The 3pπ level of NaLi¹³⁺ at R = 0.3 bohr

An electron in ℝ³ has H = −½Δ − 11/r_A − 3/r_B in atomic units, with A and B fixed 0.3 apart. In ξ = (r_A+r_B)/0.3 and η = (r_B−r_A)/0.3, 3pπ has axial angular momentum m = 1, one node in ξ and no node in η. We enclose the 3pπ eigenvalue E.

Bounds are rounded outwards (lower ones down, upper ones up). Gaps and percentages come from the printed numbers, unless stated otherwise.

At R = 0 the level is the 3p state of charge 14, at −98/9. At large R, 3pπ becomes A's n = 3 parabolic state with n₁ = 1, n₂ = 0, at −121/18.

With E = −(200/9)p², 2r_Ar_B(H−E) splits into
X = −∂(ξ²−1)∂ + 1/(ξ²−1) + p²(ξ²−1) − 4.2ξ on ξ > 1 and Y = −∂(1−η²)∂ + 1/(1−η²) + p²(1−η²) − 2.4η on |η| < 1.
Let α be X's second eigenvalue, and β Y's lowest. Both grow with p, and they cancel at the p of 3pπ. So any p and λ with α ≥ λ ≥ −β prove E ≥ −(200/9)p², and the reverse inequalities prove the reverse.

For a lower bound take p = 0.678 and λ = −2.05, and put ν = 4.2/2p = 350/113 and x = 1.356(ξ−1). Expand in Laguerre functions, f = √x e^(−x/2) Σ cₖLₖ⁽¹⁾(x), whose squared norms go as the binomials C(k+1,1). X is the diagonal 2.712(k+1) − ν(ν−1) − 4.2, plus D†D with D = x d/dx + x/2 − 237/113, minus 0.678/(x+2.712). D†D is a sum of squares that link neighbouring k. The last term is −1/4 plus more squares, since f²x/(x+2.712) is the minimum of (f−d)² + xd²/2.712 over a second series d with coefficients dₖ. Dropping the squares that reach k ≥ 3 can only lower X + 2.05. It leaves a diagonal tail ≥ 1.95 and this form, exact in the proof and rounded here:
−6.184c₀² − 6.944c₁² − 2.281c₂² + (1.597c₀ + 2c₁)² + 2(0.5973c₁ + 3c₂)² + 0.25(c₀ − d₀)² + 0.5(c₁ − d₁)² + 0.75(c₂ − d₂)² + 0.1844(d₀ − d₁)² + 0.5531(d₁ − d₂)².
Gaussian elimination, here and below on the exact form, gives the pivots 0.434 (d₀), −3.53 (c₀), 1.16 (d₁), 0.858 (c₁), 0.946 (d₂), 1.29 (c₂). Each negative one counts an eigenvalue under λ, and with one negative pivot, α ≥ −2.05.

On series Σ (2l+1)uₗPₗ⁽¹⁾(η) of associated Legendre functions, Y − 2.05 has the form Σ C(l+1,2)[(2l+1)(l²+l−4.45)uₗ² + 2.4(l+2)(uₗ−uₗ₊₁)² + 0.459684(l+2)(l+3)(uₗ−uₗ₊₂)²/(2l+3)]. Dropping the squares that reach l ≥ 5 leaves a tail ≥ 25.55 and this symmetric 4×4 band matrix:
l | diagonal | to l+1 | to l+2 | pivot
1 | 0.9532 | −7.2 | −1.103 | 0.953
2 | 63.19 | −28.8 | −3.940 | 8.81
3 | 419.0 | −72 | – | 261
4 | 1475 | – | – | 1444
With no negative pivot, β ≥ 2.05 and E ≥ −(200/9)(0.678)² ≥ −10.216.

For an upper bound keep every square, but set the coefficients with k ≥ 3 or l ≥ 5 to zero, which can only raise α and β. At p = 0.675, λ = −2.08 and ν = 28/9, X + 2.08 gives
−6.238c₀² − 7.076c₁² − 2.514c₂² + (1.611c₀ + 2c₁)² + 2(0.6111c₁ + 3c₂)² + 3(−0.3889c₂)² + 0.25(c₀ − d₀)² + 0.5(c₁ − d₁)² + 0.75(c₂ − d₂)² + 0.1852(d₀ − d₁)² + 0.5556(d₁ − d₂)² + 1.111d₂²,
with pivots 0.435 (d₀), −3.54 (c₀), 1.17 (d₁), 0.802 (c₁), 2.05 (d₂), −0.229 (c₂), so α < −2.08. Y − 2.08 gives Σ C(l+1,2)[(2l+1)(l²+l−4.48)uₗ² + 2.4(l+2)(uₗ−uₗ₊₁)² + 0.455625(l+2)(l+3)(uₗ−uₗ₊₂)²/(2l+3)], which is about −198 at (u₁, u₂, u₃, u₄) = (100, 12, 1, 0). So β < 2.08 and E < −10.125.

Keeping N Laguerre and L Legendre terms, and tuning p, gives these bounds on E. The spreads are the distances between the two bounds on α, and on β, at the true p.
N | L | α spread | β spread | lower | upper | gap/(−E) | time
0 | 0 | – | – | −19.9 | none | – | 4 ms
3 | 2 | 0.01 | 0.5 | −10.92 | −10.11 | 8.0% | 7 ms
3 | 4 | 0.01 | 0.0004 | −10.152 | −10.138 | 0.14% | 7 ms
4 | 4 | 0.001 | 0.0004 | −10.1477 | −10.1458 | 0.019% | 6 ms
5 | 6 | 0.0002 | 2×10⁻⁸ | −10.14670 | −10.14649 | 0.0021% | 6 ms
6 | 6 | 3×10⁻⁵ | 2×10⁻⁸ | −10.146624 | −10.146584 | 0.00039% | 7 ms
8 | 6 | 2×10⁻⁶ | 2×10⁻⁸ | −10.1466073 | −10.1466048 | 2.5×10⁻⁵% | 7 ms
10 | 6 | 2×10⁻⁷ | 2×10⁻⁸ | −10.14660631 | −10.14660606 | 2.5×10⁻⁶% | 8 ms
The first row, with no squares, solves 8p + 2.1/p − 4.41/p² = 4.85. With long cuts but one whole group of squares omitted, the bound is −14.2 without D†D (40% too low), −13.4 without 2.4(1−η) (32% too low), −10.65 without p²(1−η²) (5.0% too low) and −10.29 without the differences of the dₖ (1.4% too low).

Uncertified, the eigenfunctions of X and Y for 3pπ have ⟨ξ⟩ = 3.372, ⟨ξ²⟩ = 17.12, ⟨η⟩ = 0.233 and ⟨η²⟩ = 0.232. So ⟨1/r_A⟩ = (20/3)(3.372 + 0.233)/(17.12 − 0.232) = 1.42, ⟨1/r_B⟩ = (20/3)(3.372 − 0.233)/(17.12 − 0.232) = 1.24. Their unrounded values give ⟨−½Δ⟩ = 9.22 and, by the virial theorem, dE/dR = 3.1.

Stretching NaLi¹³⁺ in 3pπ, cuts that reach a gap of 0.01% before rounding give:
R | p | N | L | E
0.15 | 0.35 | 6 | 4 | [−10.616, −10.614]
0.3 | 0.68 | 5 | 4 | [−10.148, −10.146]
0.5 | 1.1 | 4 | 5 | [−9.5912, −9.5907]
0.8 | 1.7 | 4 | 6 | [−8.9911, −8.9909]
1.2 | 2.5 | 3 | 7 | [−8.4827, −8.4824]
2.5 | 4.9 | 3 | 9 | [−7.7316, −7.7313]